Relaxation rate of a facilitated spin chain with additive rates

In equilibrium the sites of an infinite chain independently hold 0 or 1, with probabilities 1/5 and 4/5. Site i is redrawn at a rate equal to the number of the sets {i − 1, i + 2}, {i + 1, i + 2} and {i − 2, i − 1, i + 1} that hold only 1's. Bound the generator's gap Δ.

All bounds are rounded outwards (lower ones down, upper ones up). The percentage width comes from the printed bounds, as does the percentage after “at least”, which is rounded down.

Minus the generator is H = Σhᵢ, where hᵢ = g(1 − average over site i), and the rate g depends on the context, which is written with a dot for that site. A site with 11 on its right is always mobile, so that string can spread to free any site, and only constants are invariant.

On 2 free sites (in parentheses) between fixed ones, the nonzero blocks of H are
00(00,01,10,11)11 (and 2 more with this spectrum): [[4,−4,0,0], [−1,5,0,−4], [0,0,8,−8], [0,−1,−2,3]]/5, characteristic polynomial x(25x³ − 100x² + 119x − 40), eigenvalues 0, 0.571, 1.34, 2.09
00(01,11)10 (and 5 more with this spectrum): [[4,−4], [−1,1]]/5, eigenvalues 0, 1
01(00,01,10,11)11: [[8,−4,−4,0], [−1,9,0,−8], [−1,0,13,−12], [0,−2,−3,5]]/5, characteristic polynomial x(25x³ − 175x² + 383x − 265), eigenvalues 0, 1.50, 2.05, 3.45
11(00,01,10,11)10: [[4,0,−4,0], [0,12,0,−12], [−1,0,5,−4], [0,−3,−1,4]]/5, characteristic polynomial x(25x³ − 125x² + 168x − 60), eigenvalues 0, 0.574, 1.36, 3.06
11(00,01,10,11)11: [[8,−4,−4,0], [−1,13,0,−12], [−1,0,13,−12], [0,−3,−3,6]]/5, characteristic polynomial x(5x − 13)(5x² − 27x + 30), eigenvalues 0, (27 − √129)/10, 13/5, (27 + √129)/10
11(01,10,11)01: [[4,0,−4], [0,4,−4], [−1,−1,2]]/5, eigenvalues 0, 4/5, 6/5

On 3 free sites, the slowest blocks of H are
00(000,001,010,011,100,101,110,111)11 (and 1 more with this spectrum): [[4,−4,0,0,0,0,0,0], [−1,5,0,−4,0,0,0,0], [0,0,8,−8,0,0,0,0], [0,−1,−2,7,0,0,0,−4], [0,0,0,0,8,−4,−4,0], [0,0,0,0,−1,9,0,−8], [0,0,0,0,−1,0,13,−12], [0,0,0,−1,0,−2,−3,6]]/5, eigenvalues 0, 0.398, 0.768, 1.35, 1.52, …
00(001,011,100,101,110,111)10 (and 1 more with this spectrum): [[4,−4,0,0,0,0], [−1,5,0,0,0,−4], [0,0,4,0,−4,0], [0,0,0,8,0,−8], [0,0,−1,0,5,−4], [0,−1,0,−2,−1,4]]/5, characteristic polynomial x(25x² − 45x + 16)(25x³ − 105x² + 132x − 48), eigenvalues 0, (9 − √17)/10, 0.639, (9 + √17)/10, 1.37, …
11(001,010,011,100,101,110,111)10: [[8,0,−4,0,−4,0,0], [0,4,0,0,0,−4,0], [−1,0,13,0,0,0,−12], [0,0,0,4,0,−4,0], [−1,0,0,0,13,0,−12], [0,−1,0,−1,0,6,−4], [0,0,−3,0,−3,−1,7]]/5, characteristic polynomial x(5x − 4)(5x − 13)(625x⁴ − 4750x³ + 11575x² − 10770x + 2976), eigenvalues 0, 0.473, 4/5, 1.51, 1.71, …

A short certificate, checked exactly, is M = 0.1{h₁,h₂} + 0.35{h₂,h₃} + 0.35{h₃,h₄} + 0.2{h₄,h₅} + 0.38{h₁,h₃} + 0.3{h₂,h₄} + 0.32{h₃,h₅} + 0.4{h₁,h₄} + 0.6{h₂,h₅} + {h₁,h₅} + ΣᵢΣ_P aᵢ(P) g(P) Pᵢ ≥ 0, where h = Σg(P) P, with one projector P for each context:
context | g | a₁, a₂, a₃, a₄, a₅ | g − Σa
00·11 | 1 | 0.11, 0.2, 0.3, 0.2, 0.11 | 0.08
01·01 | 1 | 0.15, 0.12, 0.3, 0.2, 0.15 | 0.08
01·11 | 2 | 0.22, 0.3, 0.7, 0.3, 0.4 | 0.08
10·11 | 1 | 0.11, 0.4, 0.3, 0.2, −0.09 | 0.08
11·01 | 1 | 0.11, 0.4, 0.2, 0.1, 0.11 | 0.08
11·10 | 1 | 0.15, 0.11, 0.35, 0.19, 0.12 | 0.08
11·11 | 3 | 0.3, 0.4, 1.2, 0.6, 0.42 | 0.08
The anticommutators have total weight 1 at each distance up to 4, as in H², and farther terms commute and have products ≥ 0. So the translates of M add up to at most H² − 0.08H, and Δ ≥ 0.08.

Upper bounds. A test function Σₓe^(ikx)uₓ gives Δ ≤ f/S, its Dirichlet form over its variance, per site. Below, [w] is 1 where the string w occurs and 0 elsewhere. For u = [000000] at k = 0, f sums probability × rate × |change|² over one direction of each move that contributes: 00000(1→0)11 64/390625 × 1/5 × 1. S is the Fourier sum of the covariances at all distances, and both come from unrounded values. The best few distinct bounds from each length of string, with k the best multiple of π/2 or π/3 for each u:
u | mean | covariance at distance 0, 1, … | k | S | f | Δ ≤
[0] | 1/5 | 4/25 | 0 | 4/25 | 896/3125 | 224/125
[00] | 1/25 | 24/625, 4/625 | 0 | 32/625 | 128/3125 | 4/5
[11] | 16/25 | 144/625, 64/625 | π | 16/625 | 128/3125 | 8/5
[000] | 1/125 | 124/15625, 24/15625, 4/15625 | 0 | 36/3125 | 64/15625 | 16/45
[100] | 4/125 | 484/15625, −16/15625, −16/15625 | π/2 | 516/15625 | 576/15625 | 48/43
[0000] | 1/625 | 0.00160, 0.000317, 24/390625, 4/390625 | 0 | 928/390625 | 64/78125 | 10/29
[00000] | 1/3125 | 0.000320, 0.0000639, 0.0000127, 2.46×10⁻⁶, … | 0 | 0.000479 | 64/390625 | 0.343
[000000] | 1/15625 | 0.0000640, 0.0000128, 2.56×10⁻⁶, 5.08×10⁻⁷, … | 0 | 23424/244140625 | 64/1953125 | 125/366
Optimizing u on 2, 3, 7, 9 sites (2, 4, 64, 256 parameters, 0.6 s) gives Δ ≤ 0.789, 0.341, 0.221, 0.206 at k = 0.

Lower bounds. Let εₘ be the least nonzero level of m consecutive terms with the worst fixed boundary. Terms more than 2 apart commute, so their products are ≥ 0, and ‖h‖ ≤ 3. Squaring the block and adding its translates, as Knabe did, then gives Δ ≥ (mεₘ − 2² × 3)/(m − 2), which no length below makes positive. More flexibly, a semidefinite program makes Σᵢⱼhᵢhⱼ/(m − |i − j|) − γΣhᵢ/m + Y⊗1 − 1⊗Y ≥ 0 on the block, where Y acts on the excited states of m − 1 terms, within each class of strings that they connect. Over all translates Y cancels and only distant products are missing, so H² ≥ γH and Δ ≥ γ.
m | largest matrix | εₘ ≥ | that boundary | unknowns in Y | γ | seconds
3 | 8 | 0.3982 | 00…11 | 45 | 0.0206 | 0.1
4 | 16 | 0.3145 | 00…11 | 235 | 0.109 | 0.2
5 | 32 | 0.2718 | 00…11 | 1066 | 0.169 | 0.9
6 | 64 | 0.2465 | 00…11 | 4563 | 0.172 | 23
7 | 128 | 0.2302 | 00…11 | – | not run | 0.1
8 | 256 | 0.2191 | 00…11 | – | not run | 0.5

What mattered at m = 5. Each version of that inequality is limited by a worst block state (uncertified), whose products at distance 0, 1, … add up to about the best γ, in units of its energy. With Y = 0 it has 28, 28, 28, 8, 8% of its energy on successive terms (averaged over degenerate states), whereas Y forces equal shares.
version | % of its energy in the leading contexts | products by distance | γ
Y = 0 | 00·11: 64, 01·11: 17, 10·11: 14, 01·01: 3, the rest: 2 | 1.197, −0.443, −0.840, 0.020, 0.007 | none
no products beyond distance 2 | 00·11: 51, 11·10: 20, 01·11: 13, 01·01: 9, the rest: 7 | 1.173, −0.388, −0.683 | 0.102
full | 00·11: 86, 01·11: 6, 01·01: 3, 11·10: 3, the rest: 2 | 1.076, −0.524, −0.400, 0.011, 0.006 | 0.169

So 0.172 ≤ Δ ≤ 0.206, a width of 17% of the upper bound. The level ε₈ exceeds Δ by at least 6.3%.